Thermal correlation of the spin-½ Kitaev–Heisenberg model on the hyperhoneycomb lattice at T = 20

The infinite hyperhoneycomb lattice has sites A, B, C and D in each cell (x,y,z). With a bare letter meaning cell 0, the bonds of type 1 are the translates of A–B and C–D; those of type 2 are the translates of A–B(0,−1,0) and C–D(−1,0,0); those of type 3 are the translates of A–D(0,0,−1) and B–C. Each site has Pauli matrices X, Y, Z, and H is the sum of 3 XᵢXⱼ + YᵢYⱼ + ZᵢZⱼ over bonds of type 1, XᵢXⱼ + 3 YᵢYⱼ + ZᵢZⱼ over bonds of type 2 and XᵢXⱼ + YᵢYⱼ + 3 ZᵢZⱼ over bonds of type 3. Bound ⟨X₁X₂⟩, where spin 1 is on A and spin 2 is on B, in any equilibrium state at temperature T = 20 that has all of H's symmetries.

Bounds are rounded outwards (lower ones down, upper ones up), unless marked "about". Gaps come from the printed numbers.

In equilibrium no local operator a can lower the free energy, which gives the energy–entropy balance ⟨a†[H,a]⟩/T ≥ ⟨a†a⟩ ln(⟨a†a⟩/⟨aa†⟩). The right side is convex, and so at least its tangent (1 + t)⟨a†a⟩ − c⟨aa†⟩ whenever c ≥ eᵗ.

Number the nearby sites 3 = B(0,−1,0), 4 = D(0,0,−1), 5 = A(0,1,0), 6 = C. Then [H, X₁] = −2iZ₁Y₂ + 2iY₁Z₂ − 6iZ₁Y₃ + 2iY₁Z₃ − 2iZ₁Y₄ + 6iY₁Z₄ and [H, Z₁] = −6iY₁X₂ + 2iX₁Y₂ − 2iY₁X₃ + 6iX₁Y₃ − 2iY₁X₄ + 2iX₁Y₄, and so on. Symmetry, with complex conjugation, reduces the averages needed below to m₁ = ⟨X₁X₂⟩, m₂ = ⟨Y₁Y₂⟩, m₃ = ⟨Z₁Z₂⟩, m₄ = ⟨X₁X₄⟩, m₅ = ⟨Z₁Z₄⟩, m₆ = ⟨X₂X₃⟩, m₇ = ⟨Y₂Y₄⟩, m₈ = ⟨Z₂Z₃⟩, m₉ = ⟨Z₂Z₄⟩ and m₁₀ = ⟨X₂X₄⟩. Each inequality is scaled to whole numbers.

For a lower bound:
a = −iY₂ + X₁Z₂ − iY₁ + Z₁X₂ has ⟨a†a⟩ = 4 − 4m₁ + 4m₂ + 4m₃, ⟨aa†⟩ = 4 + 4m₁ + 4m₂ − 4m₃ and ⟨a†[H,a]⟩ = 16 − 40m₁ + 8m₂ + 8m₃ − 16m₄ − 24m₅ − 16m₆ − 8m₇ − 8m₈ − 24m₉ + 8m₁₀, and with t = 1/2, c = 5/3 gives 11 + 80m₁ + 8m₂ − 92m₃ − 6m₄ − 9m₅ − 6m₆ − 3m₇ − 3m₈ − 9m₉ + 3m₁₀ ≥ 0.
a = −iY₂ + X₁Z₂ + iY₁ − Z₁X₂ has ⟨a†a⟩ = 4 − 4m₁ − 4m₂ − 4m₃, ⟨aa†⟩ = 4 + 4m₁ − 4m₂ + 4m₃ and ⟨a†[H,a]⟩ = 32 − 56m₁ − 40m₂ − 40m₃ − 16m₄ − 24m₅ + 32m₆ + 8m₇ + 8m₈ + 24m₉ + 8m₁₀, and with t = 1, c = 11/4 gives 23 + 81m₁ − 25m₂ + 85m₃ − 4m₄ − 6m₅ + 8m₆ + 2m₇ + 2m₈ + 6m₉ + 2m₁₀ ≥ 0.
a = Z₂ − iX₁Y₂ + iY₁X₂ − Z₁ has ⟨a†a⟩ = 4 − 4m₁ − 4m₂ − 4m₃, ⟨aa†⟩ = 4 + 4m₁ + 4m₂ − 4m₃ and ⟨a†[H,a]⟩ = 32 − 56m₁ − 40m₂ − 40m₃ − 16m₄ − 24m₅ + 32m₆ + 8m₇ + 8m₈ + 24m₉ + 8m₁₀, and with t = 1, c = 11/4 gives 23 + 81m₁ + 85m₂ − 25m₃ − 4m₄ − 6m₅ + 8m₆ + 2m₇ + 2m₈ + 6m₉ + 2m₁₀ ≥ 0.
Added with weights 12, 14, 3, these make 523 + 2337m₁ + m₂ + 11m₃ − 140m₄ − 210m₅ + 64m₆ − 2m₇ − 2m₈ − 6m₉ + 70m₁₀ ≥ 0. As no m exceeds 1 in size, m₁ ≥ −343/779, about −0.440.

For an upper bound:
a = Z₂ + iX₁Y₂ − iY₁X₂ − Z₁ has ⟨a†a⟩ = 4 + 4m₁ + 4m₂ − 4m₃, ⟨aa†⟩ = 4 − 4m₁ − 4m₂ − 4m₃ and ⟨a†[H,a]⟩ = −32 − 56m₁ − 40m₂ + 24m₃ − 16m₄ − 24m₅ − 32m₆ − 8m₇ + 8m₈ + 24m₉ − 8m₁₀, and with t = 1/4, c = 9/7 gives −51 − 453m₁ − 425m₂ + 37m₃ − 28m₄ − 42m₅ − 56m₆ − 14m₇ + 14m₈ + 42m₉ − 14m₁₀ ≥ 0.
a = Z₂ + iX₁Y₂ + iY₁X₂ + Z₁ has ⟨a†a⟩ = 4 + 4m₁ − 4m₂ + 4m₃, ⟨aa†⟩ = 4 − 4m₁ + 4m₂ + 4m₃ and ⟨a†[H,a]⟩ = −16 − 40m₁ + 8m₂ − 24m₃ − 16m₄ − 24m₅ + 16m₆ + 8m₇ − 8m₈ − 24m₉ − 8m₁₀, and with t = 1/4, c = 9/7 gives −23 − 425m₁ + 369m₂ − 37m₃ − 28m₄ − 42m₅ + 28m₆ + 14m₇ − 14m₈ − 42m₉ − 14m₁₀ ≥ 0.
The positive operator (1 + X₂X₄)(1 + X₁X₄) gives 1 + m₁ + m₄ + m₁₀ ≥ 0.
Added with weights 6, 7, 171, these make −296 − 5522m₁ + 33m₂ − 37m₃ − 193m₄ − 546m₅ − 140m₆ + 14m₇ − 14m₈ − 42m₉ − 11m₁₀ ≥ 0. As no m exceeds 1 in size, m₁ ≤ 367/2761, about 0.133.

Imposing this for every a on k connected sites, at 12 equally spaced t up to ±0.6875, with stationarity and positive density matrices on k + 1 sites, is a semidefinite program. Gaps are relative to the size of a 14-site cluster's uncertified −0.15.
k | shapes of k sites | unknown averages | m₁ ≥ | m₁ ≤ | gap | time
1 | 1 | 5 | −1.000 | 0.670 | 1113% | 0.1 s
2 | 2 | 10 | −0.277 | −0.071 | 137% | 0.3 s
3 | 2 | 114 | −0.196 | −0.102 | 63% | 3 s

At k = 3, the range is [−0.708, 0.708] without the balance inequalities, [−0.357, −0.099] with only the negative t, [−0.197, −0.090] with only the positive t, and [−0.197, −0.101] with four t up to ±0.5625. Leaving out stationarity changes neither end by as much as 0.001. At other temperatures, with the t spaced to suit, it is [−0.041, −0.034] at T = 80, [−0.087, −0.063] at T = 40, [−0.422, −0.128] at T = 10 and [−0.628, −0.106] at T = 5.